Adding strictly correlated electrons to 7 sites of a body-centred cubic lattice

A finite lattice model has any number of electrons, at most one per site. With coordinates in units of 1/√3, the sites are A (2,0,0), B (1,1,1), C (3,1,1), D (4,0,2), E (0,2,2), F (2,2,2), G (3,1,3). The Coulomb pair energy 120/r is rounded to w = 120, 104, 73, 63, 60, 46 at squared distances r² = 1, 4/3, 8/3, 11/3, 4, 20/3. For 0 ≤ x ≤ 0.8 the mean occupations are ρ = A 0.9, B 0.7, C 0.6, D 0.2 + x, E 0.2 + x, F 0.8, G x. A plan is a mixture of configurations (lists of occupied sites) with these means, and V(x) is the least mean repulsion of any plan.

The pair energies are
    B   C   D   E   F   G
A 120 120  73  60  73  63
B     104  63 120 120  73
C         120  63 120 104
D              46  73 120
E                 104  63
F                     120

Lower bounds. For a potential u on the sites, let c be the least of repulsion minus summed u over the 128 configurations. Averaging over a plan gives V(x) ≥ c + Σ u_i ρ_i(x), a line of slope u_D + u_E + u_G. Each u below is optimal at the stated x, and a configuration that attains c is in brackets.
1. At x = 0, u = (307, 338, 338, 209, 227, 307, 240) has c = 584 − 1223 = −639 (ABCG) and Σuρ = 1048.5 + 676x, so V ≥ 409.5 + 676x.
2. At x = 0.8, u = (436, 517, 548, 432, 393, 527, 470) has c = 1312 − 2796 = −1484 (ABCDEG) and Σuρ = 1669.7 + 1295x, so V ≥ 185.7 + 1295x.
3. Lines 1 and 2 cross at x ≈ 0.36, where u = (363, 441, 441, 312, 330, 441, 350) has c = 890 − 1925 = −1035 (ABCEG) and Σuρ = 1381.2 + 992x, so V ≥ 346.2 + 992x.
4. Lines 1 and 3 cross at x ≈ 0.20, where u = (363, 423, 441, 306, 306, 420, 347) has c = 890 − 1880 = −990 (ABCEG) and Σuρ = 1345.8 + 959x, so V ≥ 355.8 + 959x.
5. Lines 2 and 3 cross at x ≈ 0.53, where u = (363, 444, 444, 341, 333, 444, 379) has c = 890 − 1963 = −1073 (ABCEG) and Σuρ = 1393.9 + 1053x, so V ≥ 320.9 + 1053x.
6. Lines 1 and 4 cross at x ≈ 0.19, where u = (313, 373, 344, 209, 256, 326, 253) has c = 587 − 1286 = −699 (ABCE) and Σuρ = 1103 + 718x, so V ≥ 404 + 718x.
7. Lines 3 and 4 cross at x ≈ 0.29, where u = (363, 420, 441, 309, 306, 420, 350) has c = 890 − 1880 = −990 (ABCEG) and Σuρ = 1344.3 + 965x, so V ≥ 354.3 + 965x.
8. Lines 3 and 5 cross at x ≈ 0.41, where u = (363, 441, 441, 338, 330, 441, 376) has c = 890 − 1951 = −1061 (ABCEG) and Σuρ = 1386.4 + 1044x, so V ≥ 325.4 + 1044x.
9. Lines 2 and 5 cross at x ≈ 0.56, where u = (415, 496, 496, 401, 393, 496, 439) has c = 890 − 2239 = −1349 (ABCEG) and Σuρ = 1573.9 + 1233x, so V ≥ 224.9 + 1233x.
10. Lines 1 and 6 cross at x ≈ 0.13, where u = (307, 354, 338, 209, 243, 307, 240) has c = 587 − 1242 = −655 (ABCE) and Σuρ = 1062.9 + 692x, so V ≥ 407.9 + 692x.
11. Lines 2 and 9 cross at x ≈ 0.63, where u = (436, 517, 538, 422, 393, 517, 460) has c = 1312 − 2766 = −1454 (ABCDEG) and Σuρ = 1653.7 + 1275x, so V ≥ 199.7 + 1275x.

Upper bounds. At both ends, and wherever the highest line changes, a plan attains it:
x = 0: 0.2 ABC + 0.2 ABDF + 0.2 ABF + 0.2 ACEF + 0.1 ACF + 0.1 BCF costs 0.2·344 + 0.2·522 + 0.2·313 + 0.2·540 + 0.1·313 + 0.1·344 = 409.5.
Lines 1 and 10, x = 1.6/16 = 0.1: 0.3 ABDF + 0.3 ACEF + 0.1 ABC + 0.1 ABCG + 0.1 ABF + 0.1 BCF costs 0.3·522 + 0.3·540 + 0.1·344 + 0.1·584 + 0.1·313 + 0.1·344 = 477.1.
Lines 10 and 6, x = 3.9/26 = 0.15: 0.35 ABDF + 0.3 ACEF + 0.15 ABCG + 0.1 BCF + 0.05 ABCE + 0.05 ABF costs 0.35·522 + 0.3·540 + 0.15·584 + 0.1·344 + 0.05·587 + 0.05·313 = 511.7.
Lines 6 and 4, x = 48.2/241 = 0.2: 0.4 ABDF + 0.3 ACEF + 0.1 ABCF + 0.1 ABCG + 0.1 BCEG costs 0.4·522 + 0.3·540 + 0.1·657 + 0.1·584 + 0.1·527 = 547.6.
Lines 4 and 7, x = 1.5/6 = 0.25: 0.4 ABDF + 0.3 ACEF + 0.15 ABCEG + 0.05 ABCG + 0.05 BCDF + 0.05 BCFG costs 0.4·522 + 0.3·540 + 0.15·890 + 0.05·584 + 0.05·600 + 0.05·641 = 595.55.
Lines 7 and 3, x = 8.1/27 = 0.3: 0.4 ABDF + 0.2 ABCEG + 0.2 ACEF + 0.1 ACEFG + 0.1 BCDF costs 0.4·522 + 0.2·890 + 0.2·540 + 0.1·890 + 0.1·600 = 643.8.
Lines 3 and 8, x = 20.8/52 = 0.4: 0.3 ABDF + 0.2 ABCEG + 0.2 ACEFG + 0.1 ABDEF + 0.1 ACDEF + 0.1 BCDF costs 0.3·522 + 0.2·890 + 0.2·890 + 0.1·852 + 0.1·852 + 0.1·600 = 743.
Lines 8 and 5, x = 4.5/9 = 0.5: 0.2 ABCEG + 0.2 ABDEF + 0.2 ABDFG + 0.2 ACDEF + 0.1 ACEFG + 0.1 BCDF costs 0.2·890 + 0.2·852 + 0.2·898 + 0.2·852 + 0.1·890 + 0.1·600 = 847.4.
Lines 5 and 9, x = 96/180 = 8/15: 4/15 ABDFG + 7/30 ACDEF + 0.2 ABCEG + 2/15 ABDEF + 0.1 BCDEF + 1/15 ACEFG costs (4/15)·898 + (7/30)·852 + 0.2·890 + (2/15)·852 + 0.1·933 + (1/15)·890 = 882.5.
Lines 9 and 11, x = 25.2/42 = 0.6: 0.3 ACDEF + 0.2 ABCEG + 0.2 ABDEFG + 0.2 ABDFG + 0.1 BCDEF costs 0.3·852 + 0.2·890 + 0.2·1291 + 0.2·898 + 0.1·933 = 964.7.
Lines 11 and 2, x = 14/20 = 0.7: 0.3 ABDEFG + 0.2 ABCDEG + 0.2 ACDEF + 0.1 ABDFG + 0.1 ACEFG + 0.1 BCDEF costs 0.3·1291 + 0.2·1312 + 0.2·852 + 0.1·898 + 0.1·890 + 0.1·933 = 1092.2.
x = 0.8: 0.4 ABDEFG + 0.2 ABCDEG + 0.2 ACDEFG + 0.1 ACDEF + 0.1 BCDEF costs 0.4·1291 + 0.2·1312 + 0.2·1322 + 0.1·852 + 0.1·933 = 1221.7.
Mixing neighbouring plans attains it in between, so V is exact throughout. Its greatest sag below its end-to-end chord is 72.6, and relative to that the largest gap was 70% with 2 lines, 9.7% with 3 or 4, 6.3% with 5 to 8 and 1.9% with 9 or 10.

At a kink two potentials are optimal, so their difference stops a combination of counts n from fluctuating:
x | slope | in every optimal plan
0.1 | 676 → 692 | n(BE) = 1
0.15 | 692 → 718 | 19n(BF) + 13n(EG) + 6n(AC) = 44, and also n(BEFG) = 2
0.2 | 718 → 959 | 97n(CD) + 94n(FG) + 50n(ABE) = 291, and also n(CD) = 1
0.25 | 959 → 965 | n(DG) − n(B) = 0
0.3 | 965 → 992 | 8n(E) + 7n(BF) + n(D) = 15, and also n(DE) = 1
0.4 | 992 → 1044 | n(DG) = 1
0.5 | 1044 → 1053 | n(BCDEFG) = 4
8/15 | 1053 → 1233 | 15n(DEG) + 13n(ABCF) = 69
0.6 | 1233 → 1275 | 2n(C) + n(ABDFG) = 5
0.7 | 1275 → 1295 | n(CDFG) = 3
For any bias b between 718 and 959, V(x) − bx is least at x = 0.2. Of the slope's overall rise of 619, the kinks where the total number is sharp carry 241 at x = 0.2 (four electrons) and 180 at x = 8/15 (five electrons).